Weighted Anderson clusters for the spin-(5/2, ½, ½) Heisenberg distorted diamond chain

Each cell n ∈ ℤ has spins aₙ, bₙ and cₙ of lengths 5/2, ½ and ½ (ħ = 1), and

H = Σₙ [aₙ·bₙ + cₙ·aₙ₊₁ + 0.5 bₙ·cₙ + 0.75 (aₙ·cₙ + bₙ·aₙ₊₁)].

Bound the ground-state energy per cell, e, by sharing each coupling among its copies in a finite cluster, equally and then optimally.

Gaps come from the printed, rounded bounds.

If the translates of K add up to H, then e is at least K's lowest level. All bounds are verified and rounded outwards. On the consecutive sites a₁, b₁, c₁, a₂, b₂ (written a₁…b₂), equal shares give

K = (1/2) (a₁·b₁ + a₂·b₂ + b₁·c₁) + c₁·a₂ + (3/4) (a₁·c₁ + b₁·a₂).

The lowest sectors of K begin at −3.658 for total spin 3/2 (8 multiplets), −4.446 for 5/2 (8), −5.225 for 7/2 (8) and −3.828 for 9/2 (7). So e ≥ −5.225.

The lowest multiplet has ⟨a₁·b₁⟩ = −1.39 and ⟨a₂·b₂⟩ = −1.72. To first order, moving part of a positive coupling to a copy with a higher mean raises the level. Optimizing and rounding gives

K = a₁·b₁ + c₁·a₂ + 0.5 b₁·c₁ + 0.75 a₁·c₁ + 0.75 b₁·a₂.

The lowest sectors of K begin at −3.458 for total spin 3/2, −4.296 for 5/2, −5.1451 for 7/2 and −5.1451 for 9/2. The lowest is a root of 64λ³ + 176λ² − 860λ − 367. So e ≥ −5.146. These shares leave b₂ out altogether. This cluster's −5.144 in the table below uses the shares before rounding.

Matrix-product states of bond dimension χ give e ≤ −4.885 (χ = 2), −5.066 (χ = 4) and −5.069 (χ = 8 to 48). For 10 of the 17 clusters tried, picked by their results, the table has the lower bound with equal shares, that level's total spin, and the bound with optimized shares. A gap is the distance to −5.069 as a fraction of |e| ≈ 5.069.

cluster | spins | states | equal shares | total spin | gap | optimized | gap | time
a₁…a₂ | 4 | 144 | −5.146 | 4 | 1.5% | −5.146 | 1.5% | 0.02 s
a₁…b₂ | 5 | 288 | −5.225 | 7/2 | 3.1% | −5.144 | 1.5% | 0.04 s
c₁…b₃ | 6 | 576 | −5.335 | 3 | 5.2% | −5.143 | 1.5% | 0.05 s
a₁…a₃ | 7 | 3456 | −5.109 | 11/2 | 0.79% | −5.106 | 0.73% | 0.3 s
b₁…c₃ | 8 | 2304 | −5.456 | 2 | 7.6% | −5.140 | 1.4% | 0.2 s
a₁…b₃ | 8 | 6912 | −5.160 | 5 | 1.8% | −5.104 | 0.69% | 0.3 s
c₁…a₄ | 8 | 6912 | −5.160 | 5 | 1.8% | −5.104 | 0.69% | 0.3 s
c₁…b₄ | 9 | 13824 | −5.220 | 9/2 | 3.0% | −5.103 | 0.67% | 0.7 s
b₁…b₄ | 10 | 27648 | −5.264 | 4 | 3.8% | −5.103 | 0.67% | 4 s
c₁…c₄ | 10 | 27648 | −5.264 | 4 | 3.8% | −5.103 | 0.67% | 3 s

So −5.103 ≤ e ≤ −5.069. The lower bound comes from the row c₁…c₄, whose shares are listed below. The cluster b₁…c₃, which cuts a₁·b₁, a₁·c₁ on the left and c₃·a₄, b₃·a₄ on the right, leaves an optimized gap of 0.071, which is 2.0 times the 0.035 of a₁…b₃, which cuts c₀·a₁, b₀·a₁ on the left and b₃·c₃, a₃·c₃, b₃·a₄ on the right. On a₁…a₃ optimizing gains 0.003. With the rest kept equal, reweighting aₙ·bₙ and cₙ·aₙ₊₁ alone recovers 99% of the unrounded gain; bₙ·cₙ alone, under 0.1%; aₙ·cₙ and bₙ·aₙ₊₁ alone, 93% (separate gains need not add up).

On c₁…c₄, the rounded shares below, listed from left to right, prove e ≥ −5.103. At the optimum, some state of the lowest level gives all copies of a term one mean. The means are uncertified.

term | copies' means at equal shares | new shares | common mean at the optimum | trial state
aₙ·bₙ | −1.46, −1.43, −1.73 | 0.38, 0.55, 0.07 | −1.555 | −1.554
cₙ·aₙ₊₁ | −1.74, −1.53, −1.54 | 0.03, 0.56, 0.41 | −1.555 | −1.554
bₙ·cₙ | 0.25, 0.25, 0.25 | 0.58, 0.73, −0.81 | 0.247 | 0.246
aₙ·cₙ | −1.41, −1.37, −1.72 | 0.41, 0.37, −0.03 | −1.410 | −1.390
bₙ·aₙ₊₁ | −1.49, −1.50 | 0.34, 0.41 | −1.410 | −1.390

Periodic rings have the uncertified energies per cell −5.1420 for 2 cells (below [−5.103, −5.069]) and −5.0817 for 3 (inside).

With coupling J on aₙ·cₙ and bₙ·aₙ₊₁, the cluster a₁…b₂ has these rounded best shares. The upper bounds use χ ≤ 16.

J | equal-share bound | shares of aₙ·bₙ | e ≥ | e ≤
0.375 | −4.178 | 0.75, 0.25 | −4.155 | −4.108
1.125 | −6.388 | 1, 0 | −6.255 | −6.161
1.5 | −7.604 | 1, 0 | −7.430 | −7.322
2.25 | −10.113 | 1, 0 | −9.883 | −9.748